Three lower bounds compared for a sum of exponentials

A particle in three dimensions has H = −∇² + V with V = −20e^(−r) − e^(−3r) (ħ²/2m = 1). E₀ is its lowest energy. Bound E₀ by a solvable potential, by a factorization and by Temple's inequality.

Bounds are rounded outwards (lower ones down, upper ones up), and energy variances are rounded up. Gaps, percentages and ratios of misses come from the rounded numbers as printed.

The ground state has no node, so work among s states. On u = rψ, with u(0) = 0, H acts as −u″ + Vu. Put z = 1 − e^(−r) ∈ (0, 1), so that z′ = 1 − z and V = −21 + 23z − 3z² + z³.

The Hulthén potential V₀ = −3/z has levels eₙ = −(3 + (n + 1)²)²/(2n + 2)² while (n + 1)² < 3, and a continuum from −3. Since
  z(V − V₀ + 24/5) = 3 − 81z/5 + 23z² − 3z³ + z⁴ = (z − 3/8)²[(z − 9/8)² + 637/32] + (93/4096 − 3z/640) ≥ 0
min–max gives E₀ ≥ −4 − 24/5 = −44/5.

For real W(r), integrating ‖u′ + Wu‖² by parts gives H = A†A + U, with A = d/dr + W and U = V + W′ − W² (it is enough to treat u that vanish near r = 0). As A†A ≥ 0, E₀ ≥ inf U, and a number lies under U if the difference can be written with no negative term. With W = a/z + bz + kz², U = −(a² + a)/z² + a/z − 2ab + b − 21 + (−2ak − b + 2k + 23)z − (b² + 2k + 3)z² + (1 − 2bk)z³ − k²z⁴, and inf U is largest near a = −0.895, b = 5.53 and k = −2.36. For W = −9/(10z) + 111z/20 − 47z²/20,
  W′ = 9/(10z²) − 9/(10z) + 111/20 − 41z/4 + 47z²/10 and W² = 81/(100z²) − 999/100 + 423z/100 + 12321z²/400 − 5217z³/200 + 2209z⁴/400
  U = 9/(100z²) − 9/(10z) − 273/50 + 213z/25 − 11641z²/400 + 5417z³/200 − 2209z⁴/400
  z²(U + 209/30) = 9/100 − 9z/10 + 113z²/75 + 213z³/25 − 11641z⁴/400 + 5417z⁵/200 − 2209z⁶/400 = (z − 1/5)²[z(z − 3/5)²(18249/1000 − 2209z/400) + (49557/10000)(z − 2/3)² + (1589/37500 − 239z/25000)] + (191/937500 − 32z/234375) ≥ 0
so E₀ ≥ −209/30 > −6.967.

Let E₁ be the bottom of the rest of the spectrum in this sector. The Hulthén potential V₀ = −9/z has levels eₙ = −(9 + (n + 1)²)²/(2n + 2)² while (n + 1)² < 9, and a continuum from −9. Since
  z(V − V₀ − 61/9) = 9 − 250z/9 + 23z² − 3z³ + z⁴ = (z − 2/3)²[(z − 5/6)² + 703/36] + (1/9)(z − 1/3)² ≥ 0
min–max gives E₁ ≥ −169/16 + 61/9 = −545/144 > −19/5. If E₁ ≥ ρ, then (H − E₀)(H − ρ) ≥ 0, so a state of mean energy η < ρ and variance σ² gives Temple's bounds η − σ²/(ρ − η) ≤ E₀ ≤ η.

For u = (1 + 3z)φ with φ = z e^(−2r), (H + 7)u = (−1/z + 19 − 67z + 66z² − 8z³ + 3z⁴)φ. Averaging over the normalized φ², ⟨zⁿ⁺¹⟩/⟨zⁿ⟩ = (n + 3)/(n + 7), so ⟨1/z²⟩ = 15, ⟨1/z⟩ = 3, ⟨z⟩ = 3/7, ⟨z²⟩ = 3/14, ⟨z³⟩ = 5/42, ⟨z⁴⟩ = 1/14, ⟨z⁵⟩ = 1/22, ⟨z⁶⟩ = 1/33, ⟨z⁷⟩ = 3/143 and ⟨z⁸⟩ = 15/1001. Then
  ‖u‖² = ⟨1 + 6z + 9z²⟩ = 1 + 18/7 + 27/14 = 11/2
  (u, (H + 7)u) = ⟨−1/z + 16 − 10z − 135z² + 190z³ − 21z⁴ + 9z⁵⟩ = −3 + 16 − 30/7 − 405/14 + 475/21 − 3/2 + 9/22 = 607/462
  ‖(H + 7)u‖² = ⟨1/z² − 38/z + 495 − 2678z + 7013z² − 9154z³ + 5542z⁴ − 1458z⁵ + 460z⁶ − 48z⁷ + 9z⁸⟩ = 15 − 114 + 495 − 8034/7 + 21039/14 − 22885/21 + 2771/7 − 729/11 + 460/33 − 144/143 + 135/1001 = 23791/6006
so η = −7 + (607/462)/(11/2) = −17180/2541 and σ² = (23791/6006)/(11/2) − (607/2541)² < 0.664. Thus E₀ ≥ −17180/2541 − 0.664/(−19/5 + 17180/2541) > −6.986.

So −6.967 ≤ E₀ ≤ −6.761, a gap of 3.0% of the binding energy. Numerically (uncertified) E₀ ≈ −6.7848. On the same scale the lower bounds −8.800, −6.967 and −6.986 miss it by 30%, 2.7% and 3.0%, and the upper by 0.35%. Here the factorization comes 0.2012/0.1822 ≈ 1.1 times closer than Temple's inequality.